SU(4) electrons at fillings 2/5, 2/3 and 5/2 of a Landau level that is 90% n = 1 and 10% n = 0, with Rytova–Keldysh screening

Electrons with four degenerate flavours on the infinite plane are confined to a Landau level that is 90% n = 1 and 10% n = 0, with ν particles per flux quantum. Lengths are in magnetic lengths ℓ, and energies in e²/ℓ. The sheet is polarizable, with screening length 2. The pair potential is v(r) = ∫₀^∞ exp(−z) dz/√(r² + 4z²), with transform v̂(k) = 2π/(k(1 + 2k)). The level's form factor is F = 1 − (9/20)x, with x = k². We bound ε, the least interaction energy per particle less the uniform mean field, over all flavour states, in this projected model.

Bounds are rounded outwards: lower ones and their terms down, and upper ones (the trial states' energies) up. Gaps and percentages come from the printed numbers.

The guiding centres Rⱼ have a structure factor s = ⟨|Σⱼ exp(ik·Rⱼ)|²⟩/N ≥ 0, averaged over angles and without the mean density's peak. Write x = k² and [f] = ∫s f exp(−x/2) dx. A particle has on average aₘ = 2ν − 2(−1)ᵐ + [Lₘ] ≥ 0 partners of relative angular momentum m, with Laguerre's Lₘ(x). Swapping a pair's flavours gives −(−1)ᵐ, so the SU(4) generators' structure factor, also nonnegative, has moments [Lₘ]′ = 15/2 − (5/4)aₘ for even m and −15/2 + (3/4)aₘ for odd m. Pairs of holes can't be negative in number either, so aₘ ≥ 20 − 40/ν for odd m and 12 − 24/ν for even m. With U = (1 − (9/20)x)² v̂/(4π), ε = ε₀ + [U]/2, where ε₀ = −½∫U exp(−x/2) dx = −0.22318, rounded down. Since s ≥ 0, any W ≤ U has [W] ≤ [U], and any Y ≥ 0 has [Y] ≥ 0. A certificate is a W whose moment the constraints bound from below. Interval arithmetic proves each inequality for all x > 0.

ν = 2/5.
W = 0.01L₀ + 0.011L₂ + 0.002L₃ = 0.023 − 0.028x + 0.017x²/2 − 0.002x³/6 ≤ U

x | 0.5 | 1 | 2.5 | 4 | 7 | 9.9 | 15
U | 0.1759 | 0.0504 | 0.0012 | 0.0320 | 0.1388 | 0.2601 | 0.4880
W | 0.0111 | 0.0032 | 0.0009 | 0.0257 | 0.1292 | 0.2555 | 0.3905

So [W] = 0.038 − 0.046ν + 0.01a₀ + 0.011a₂ + 0.002a₃, and ε ≥ −0.22318 + 0.00980 = −0.21338.

ν = 2/3.
W = 0.00917L₀ + 0.0096L₂ + 0.00122L₃ = 0.01999 − 0.02286x + 0.01326x²/2 − 0.00122x³/6 ≤ U

x | 0.5 | 1 | 2.4 | 4 | 7 | 10 | 13.5
U | 0.1759 | 0.0504 | 0.0005 | 0.0320 | 0.1388 | 0.2644 | 0.4198
W | 0.0102 | 0.0036 | 0.0005 | 0.0216 | 0.1151 | 0.2511 | 0.4194

So [W] = 0.0351 − 0.03998ν + 0.00917a₀ + 0.0096a₂ + 0.00122a₃, and ε ≥ −0.22318 + 0.00422 = −0.21896.

ν = 5/2. No short certificate was found that gains much.

Upper bounds come from Hartree–Fock states with full flavours and one partly filled. Uniform occupation f of a flavour gives its particles fε₀.

State | ν = 2/5 | ν = 2/3 | ν = 5/2
uniform occupation | −0.0892 | −0.1487 | −0.2008
stripes | −0.1877 (period 5) | −0.2026 (period 5.1) | −0.2174 (period 5)
triangular Wigner crystal | −0.1942 | −0.2081 (of holes) | −0.2178
triangular crystal of 2-particle bubbles | −0.1937 | −0.2055 (of holes) | −0.2181
triangular crystal of 3-particle bubbles | −0.1842 | −0.1971 (of holes) | −0.2175

Optimized lower bounds follow, first from the pair constraints up to a given m, and last with one group of them left out.

Constraints | ν = 2/5 | ν = 2/3 | ν = 5/2 | Time
s ≥ 0 alone | −0.2232 | −0.2232 | −0.2232 | –
m ≤ 1 | −0.2232 | −0.2232 | −0.2232 | 0.04 s
m ≤ 3 | −0.2131 | −0.2190 | −0.2232 | 0.06 s
m ≤ 5 | −0.2131 | −0.2190 | −0.2232 | 0.08 s
m ≤ 7 | −0.2131 | −0.2190 | −0.2232 | 0.09 s
m ≤ 11 | −0.2130 | −0.2190 | −0.2232 | 0.1 s
m ≤ 15 | −0.2130 | −0.2190 | −0.2232 | 0.2 s
m ≤ 19 | −0.2130 | −0.2190 | −0.2232 | 0.2 s
m ≤ 19 without aₘ ≥ 0 | −0.2232 | −0.2232 | −0.2232 | –
m ≤ 19 without the flavour channel | −0.2130 | −0.2190 | −0.2232 | –
m ≤ 19 without hole pairs | – | – | −0.2232 | –

With gaps relative to the best trial energy:
At ν = 2/5, −0.2130 ≤ ε ≤ −0.1942 (9.7%); at maximal polarization, the pair constraints of the one partly filled flavour give ε ≥ −0.2126.
At ν = 2/3, −0.21896 ≤ ε ≤ −0.2081 (5.2%); at maximal polarization, the pair constraints of the one partly filled flavour give ε ≥ −0.2171.
At ν = 5/2, −0.2232 ≤ ε ≤ −0.2181 (2.3%); at maximal polarization, the pair constraints of the one partly filled flavour give ε ≥ −0.2215.

The first amplitudes at the relaxations' optima are uncertified, and 0 means under 0.0005. They're left out for ν = 5/2.

m | 0 | 1 | 2 | 3 | 4 | 5 | 6 | 7
pseudopotential Vₘ | 0.384 | 0.317 | 0.288 | 0.247 | 0.220 | 0.200 | 0.186 | 0.174
ν = 2/5: aₘ with pair constraints | 0 | 0.45 | 0 | 0 | 0.81 | 5.56 | 0 | 0
in the best trial state | 0 | 0.59 | 0 | 2.01 | 0 | 2.12 | 0 | 1.28
ν = 2/3: aₘ with pair constraints | 0 | 2.18 | 0 | 0 | 4.78 | 1.02 | 0 | 1.21
in the best trial state | 0 | 2.14 | 0 | 2.70 | 0 | 3.04 | 0 | 2.76